Replacing the long-range repulsion in benzocyclooctatetraene by a short-range lower bound

The molecule is C₁₂H₁₀, with the SMILES C1=CC=Cc2ccccc2C=C1. Its 12 carbons, numbered in that order, have one π orbital each, and the 13 bonds are 1–2–…–12, 1–12 and 5–10. The Hamiltonian is H = −t Σ hᵢⱼ + U Σ nᵢ↑nᵢ↓ + Σ Vᵢⱼ(nᵢ − 1)(nⱼ − 1), where hᵢⱼ = Σσ (c†ᵢσ cⱼσ + h.c.) hops along a bond. Here t = 2.4 eV and U = 11.26 eV. The geometry is idealized as flat, with bonds of 1.4 Å and regular rings. The last sum has each pair of atoms once. At r Å apart, Vᵢⱼ is Ohno's form U/√(1 + (Ur/14.4)²) rounded to 0.01 eV, which at the shortest distances gives 7.59 eV at 1.40 Å, 5.62 eV at 2.22 Å and 5.25 eV at 2.425 Å.

E₀ is the lowest energy of this finite Pariser–Parr–Pople model with 12 π electrons. How much of the repulsion can a short-range model keep, while staying below it as an operator?

Bounds are rounded outwards (lower ones down, upper ones up), and the uniform repulsion W is rounded down. Errors come from the printed numbers.

Up to one-body terms the repulsion is ½Σᵢⱼ Vᵢⱼnᵢnⱼ, with Vᵢᵢ = U. Its rows for inequivalent atoms are:
atom 1: 11.26, 7.59, 4.99, 3.98, 3.72, 2.76, 2.36, 2.42, 2.99, 3.98, 4.99, 7.59
atom 3: 4.99, 7.59, 11.26, 7.59, 4.99, 3.76, 2.84, 2.61, 2.93, 3.98, 3.72, 3.98
atom 4: 3.98, 4.99, 7.59, 11.26, 7.59, 5.62, 3.81, 3.30, 3.60, 4.99, 3.98, 3.72
atom 5: 3.72, 3.98, 4.99, 7.59, 11.26, 7.59, 5.25, 4.68, 5.25, 7.59, 4.99, 3.98
atom 6: 2.76, 2.99, 3.76, 5.62, 7.59, 11.26, 7.59, 5.25, 4.68, 5.25, 3.60, 2.93
atom 7: 2.36, 2.42, 2.84, 3.81, 5.25, 7.59, 11.26, 7.59, 5.25, 4.68, 3.30, 2.61

Put xᵢ = nᵢ − 1, so that Σxᵢ = 0; all eigenvalues below are on such neutral vectors. If V − W is positive semidefinite on them, dropping ½x·(V − W)x can only lower the energy. This is Onsager's argument, and it leaves the repulsion W and a one-body potential. The simpler model's ground state, tried in the full H, also gives an upper bound. A uniform on-site W can be as large as V's least eigenvalue, 1.660 eV, whose charge pattern is (0.17, −0.17, 0.20, −0.27, 0.51, −0.25, 0.20, −0.20, 0.25, −0.51, 0.27, −0.20). With W = 1.66 eV, the dropped term's mean in H's numerical ground state is spread over V's eigenvectors as follows.

eigenvalue v | ⟨x²⟩ along it | ½(v − 1.66)⟨x²⟩
1.660 | 0.8073 | 0.000
2.026 | 0.7143 | 0.131
2.416 | 0.5776 | 0.218
2.571 | 0.5547 | 0.253
3.095 | 0.5325 | 0.382
4.311 | 0.4620 | 0.612
5.048 | 0.2276 | 0.386
7.724 | 0.2389 | 0.724
9.842 | 0.2052 | 0.839
13.857 | 0.1177 | 0.718
19.834 | 0.0644 | 0.585

A small semidefinite program then chooses, for each of three ranges, a W that is positive semidefinite on neutral vectors and makes that mean nearly least, and V − W ⪰ 0 is checked exactly after rounding. The table has one entry of each symmetry class where some W isn't 0.

atom or pair | V | W on-site | W up to one bond | W up to two bonds
1 | 11.26 | 1.89 | 4.59 | 7.08
3 | 11.26 | 1.51 | 4.76 | 6.27
4 | 11.26 | 2.76 | 4.25 | 5.87
5 | 11.26 | 0.63 | 4.04 | 4.83
6 | 11.26 | 2.85 | 3.51 | 5.77
7 | 11.26 | 1.66 | 5.19 | 7.68
1–2 | 7.59 | 0 | 1.44 | 3.60
1–12 | 7.59 | 0 | 1.75 | 3.27
3–4 | 7.59 | 0 | 1.51 | 2.79
4–5 | 7.59 | 0 | 1.17 | 2.30
5–6 | 7.59 | 0 | 0.75 | 1.72
5–10 | 7.59 | 0 | 1.52 | 1.60
6–7 | 7.59 | 0 | 1.55 | 3.21
7–8 | 7.59 | 0 | 1.90 | 4.36
1–3 | 4.99 | 0 | 0 | 0.97
1–11 | 4.99 | 0 | 0 | 0.69
3–5 | 4.99 | 0 | 0 | 0.42
4–6 | 5.62 | 0 | 0 | 0.96
4–10 | 4.99 | 0 | 0 | 0.39
5–7 | 5.25 | 0 | 0 | 0.38
5–9 | 5.25 | 0 | 0 | −0.11
6–8 | 5.25 | 0 | 0 | 1.24

Each interacting model's energy is certified by Barta's inequality in Lieb's cone of spin-reflection-positive states, in about 4.4 s. The best determinant found, which breaks spin symmetry with |n↑ − n↓| up to 0.48, gives −25.574 eV, which is 1.684 eV above the last row's upper bound. Errors are measured from that bound, as shares of this correlation energy.

W | largest eigenvalue of V − W | dropped term's mean in H's state | Σ⟨nᵢ↑nᵢ↓⟩ in the simpler model | E₀ ≥ | E₀ ≤ | lower bound's error
none (Hartree) | 19.83 | 8.585 | 3.00 | −37.732 | −25.003 | 622%
uniform on-site | 18.17 | 4.848 | 2.68 | −33.021 | −26.009 | 342%
on-site | 17.97 | 4.403 | 2.62 | −32.483 | −26.125 | 310%
up to one bond | 12.50 | 1.842 | 2.43 | −29.289 | −27.025 | 121%
up to two bonds | 6.58 | 0.720 | 2.32 | −28.015 | −27.218 | 45%
all of V | 0.00 | 0.000 | 2.25 | −27.259 | −27.258 | –

Cutting V off in the fluctuations x, while keeping the one-body potential, isn't safe. Taking U alone or U and the bonds' Vᵢⱼ as W leaves least eigenvalues of −9.60 and −11.70 eV in V − W, and gives energies of about −15.757 and −41.521 eV, the first of which is above E₀.